Barta's bound for the XY model on a triply bridged pair of tetrahedra

For 8 spins 1/2, H = Σ (−SᵢˣSⱼˣ − SᵢʸSⱼʸ) over 15 bonds: 1–2, 1–3, 1–4, 2–3, 2–4, 2–7, 3–4, 3–6, 4–5, 5–6, 5–7, 5–8, 6–7, 6–8, 7–8. Bound the lowest energy E with total Sᶻ = 0, and the step from E to the lowest energy with Sᶻ = 1.

Bounds are rounded outwards (lower ones down, upper ones up) unless marked “about”, and the stars' minima are rounded down. Errors and the step's range come from the printed bounds.

Every exchange element is −1/2, though the graph has odd loops, so E ≥ min Hψ/ψ for any ψ > 0 on the 70 configurations with 4 spins down. If a counts antiparallel bonds, ψ = 1 has Hψ/ψ = −0.5a. As a is at most 11 and averages 15×2×4×4/(8×7) = 60/7, −5.5 ≤ E ≤ −4.285.

Take ψ = tᵃ with t = 1.11. Exchanging an antiparallel bond's spins adds −½t^(the change in a) to the diagonal energy. The worst configuration at each a:
a | configurations | down spins of the worst | Hψ/ψ
11 | 6 | {1,2,5,6} | −½(4t⁻¹ + 7t⁻²) ≥ −4.643
10 | 12 | {2,3,5,6} | −½(2t + 2 + 2t⁻¹ + 4t⁻²) ≥ −4.635
9 | 20 | {1,3,5,6} | −½(2t² + 2t + 2 + 2t⁻¹ + t⁻²) ≥ −4.649
8 | 18 | {3,4,5,6} | −½(4t² + 4t) ≥ −4.685
7 | 12 | {1,2,4,5} | −½(3t² + 2t + 2) ≥ −3.959
3 | 2 | {1,2,3,4} | −½(3t⁶) ≥ −2.806
So E ≥ −4.685. Raising t worsens the row a = 8, and lowering it a = 11. Numerically, those values of a hold 20% and 16% of the true state's weight.

For comparison, a star of d bonds with Sᶻ = m has its lowest level at −Δ/4 − ½√((d+1)²/4 + (Δ² − 1)m²) if |m| ≤ (d − 1)/2, where Δ = 0 is the zz coupling. Its polarized states, at Δd/4, lie higher. H is half the sum of the stars of 3 and 4 bonds around every site, with the minima −4/4 and −½√(2.5² − 1×0.5²), so E ≥ ½(−2×1 − 6×1.225) = −4.675.

The eigenvector certifies −4.48096 ≤ E ≤ −4.48095. Barta's and Rayleigh's bounds, each optimized, with parameters counted after symmetry and errors relative to that upper end:
  tᵃ (1 parameter): −4.664 (4.1%) and −4.446 (0.78%)
  a factor per bond (3 parameters): −4.557 (1.7%) and −4.4792 (0.039%)
  + pairs at distance 2 (4 parameters): −4.557 (1.7%) and −4.4793 (0.037%)
  + all pairs (4 parameters): −4.557 (1.7%) and −4.4793 (0.037%)
Rayleigh's best t is about 1.165, and at its unrounded value Barta's bound is about −5.0.

With 3 spins down, such functions give [−4.1883, −4.17816]. So by them alone the step lies between −4.1883 + 4.4793 = 0.291 and −4.17816 + 4.557 = 0.37884. That sector's eigenvector certifies [−4.17827, −4.17826], and the two eigenvectors narrow the difference to [0.30268, 0.3027].